A pentagon in the magnetic field B = 3

The vertices are (0, 0), (3, 0), (3, 2), (1, 3) and (0, 1). Bound the lowest eigenvalue λ₁ of the continuum (−i∇ − A)², with curl A = B and hard walls.

Bounds, including that on |A|, are rounded outwards (lower ones down, upper ones up). Percentages come from the printed bounds.

The flux is 3×7/2π = 3.34 quanta. Take A = B(−0.4y + 0.4, 0.6x − 0.9).

corner | A/B | squared
(0, 0) | (0.4, −0.9) | 0.97
(3, 0) | (0.4, 0.9) | 0.97
(3, 2) | (−0.4, 0.9) | 0.97
(1, 3) | (−0.8, −0.3) | 0.73
(0, 1) | (0, −0.9) | 0.81

So |A| ≤ 0.985B, and by the triangle inequality no √λₙ moves faster than 0.985 per unit of B. If the bound so carried for level n exceeds Ritz value n − 1, Lehmann–Goerisch restores tight lower bounds below n. Each step thus spends at least one level. At B = 0, where Lehmann–Goerisch starts the chain from Liu's bound on a higher level, 2.8362 ≤ λ₁ ≤ 2.8363. Each row carries one bound to the next field, checks it against the Ritz value below it, and encloses λ₁ there.

at the old B | new B | carried bound | Ritz | λ₁
λ₂₄ ≥ 51.15 | 0.02 | (√51.15 − 0.0197)² ≥ 50.86 | λ₂₃ ≤ 49.58 | 2.836 to 2.837
λ₂₁ ≥ 47.01 | 0.1 | (√47.01 − 0.0788)² ≥ 45.93 | λ₂₀ ≤ 44.61 | 2.837 to 2.838
λ₂₀ ≥ 44.18 | 0.12 | (√44.18 − 0.0197)² ≥ 43.91 | λ₁₉ ≤ 42.97 | 2.837 to 2.838
λ₁₉ ≥ 42.43 | 0.24 | (√42.43 − 0.1182)² ≥ 40.90 | λ₁₈ ≤ 40.45 | 2.842 to 2.843
λ₁₈ ≥ 40.04 | 0.3 | (√40.04 − 0.0591)² ≥ 39.29 | λ₁₇ ≤ 38.52 | 2.846 to 2.847
λ₁₇ ≥ 38.16 | 0.42 | (√38.16 − 0.1182)² ≥ 36.71 | λ₁₆ ≤ 36.05 | 2.855 to 2.856
λ₁₆ ≥ 35.71 | 0.5 | (√35.71 − 0.0788)² ≥ 34.77 | λ₁₅ ≤ 34.38 | 2.863 to 2.864
λ₁₅ ≥ 34.05 | 0.62 | (√34.05 − 0.1182)² ≥ 32.68 | λ₁₄ ≤ 32.27 | 2.878 to 2.879
λ₁₄ ≥ 32.10 | 0.74 | (√32.10 − 0.1182)² ≥ 30.77 | λ₁₃ ≤ 30.51 | 2.896 to 2.897
λ₁₃ ≥ 30.25 | 0.88 | (√30.25 − 0.1379)² ≥ 28.75 | λ₁₂ ≤ 28.52 | 2.921 to 2.922
λ₁₂ ≥ 28.30 | 1.16 | (√28.30 − 0.2758)² ≥ 25.44 | λ₁₁ ≤ 25.20 | 2.984 to 2.985
λ₁₁ ≥ 25.08 | 1.26 | (√25.08 − 0.0985)² ≥ 24.10 | λ₁₀ ≤ 23.96 | 3.010 to 3.011
λ₁₀ ≥ 23.81 | 1.38 | (√23.81 − 0.1182)² ≥ 22.67 | λ₉ ≤ 22.56 | 3.045 to 3.046
λ₉ ≥ 22.40 | 1.7 | (√22.40 − 0.3152)² ≥ 19.51 | λ₈ ≤ 19.42 | 3.151 to 3.152
λ₈ ≥ 19.29 | 1.94 | (√19.29 − 0.2364)² ≥ 17.26 | λ₇ ≤ 17.12 | 3.245 to 3.246
λ₇ ≥ 17.09 | 2.08 | (√17.09 − 0.1379)² ≥ 15.96 | λ₆ ≤ 15.85 | 3.304 to 3.305
λ₆ ≥ 15.79 | 2.48 | (√15.79 − 0.394)² ≥ 12.81 | λ₅ ≤ 12.67 | 3.495 to 3.496
λ₅ ≥ 12.64 | 2.68 | (√12.64 − 0.197)² ≥ 11.27 | λ₄ ≤ 11.08 | 3.601 to 3.602
λ₄ ≥ 11.07 | 3 | (√11.07 − 0.3152)² ≥ 9.071 | λ₃ ≤ 8.338 | 3.78496 to 3.78500

After 19 steps with 506 quintic functions (3.8 s), 3.78496 ≤ λ₁ ≤ 3.78500, a width of 0.0042% of the magnetic shift, which is about 3.78500 − 2.8362 = 0.9488. Also 5.612 ≤ λ₂ ≤ 5.614 and 8.336 ≤ λ₃ ≤ 8.338. The Landau bound λ₁ ≥ B reaches 79% of λ₁, and the diamagnetic bound, which is the field-free 2.8362, reaches 75%. Uncertified, the field-free state has the position covariance C ≈ [0.248, 0.005; 0.005, 0.214], so its shift B² det C/tr C ≈ 1.03 in the best linear gauge is 1.09 times the true one.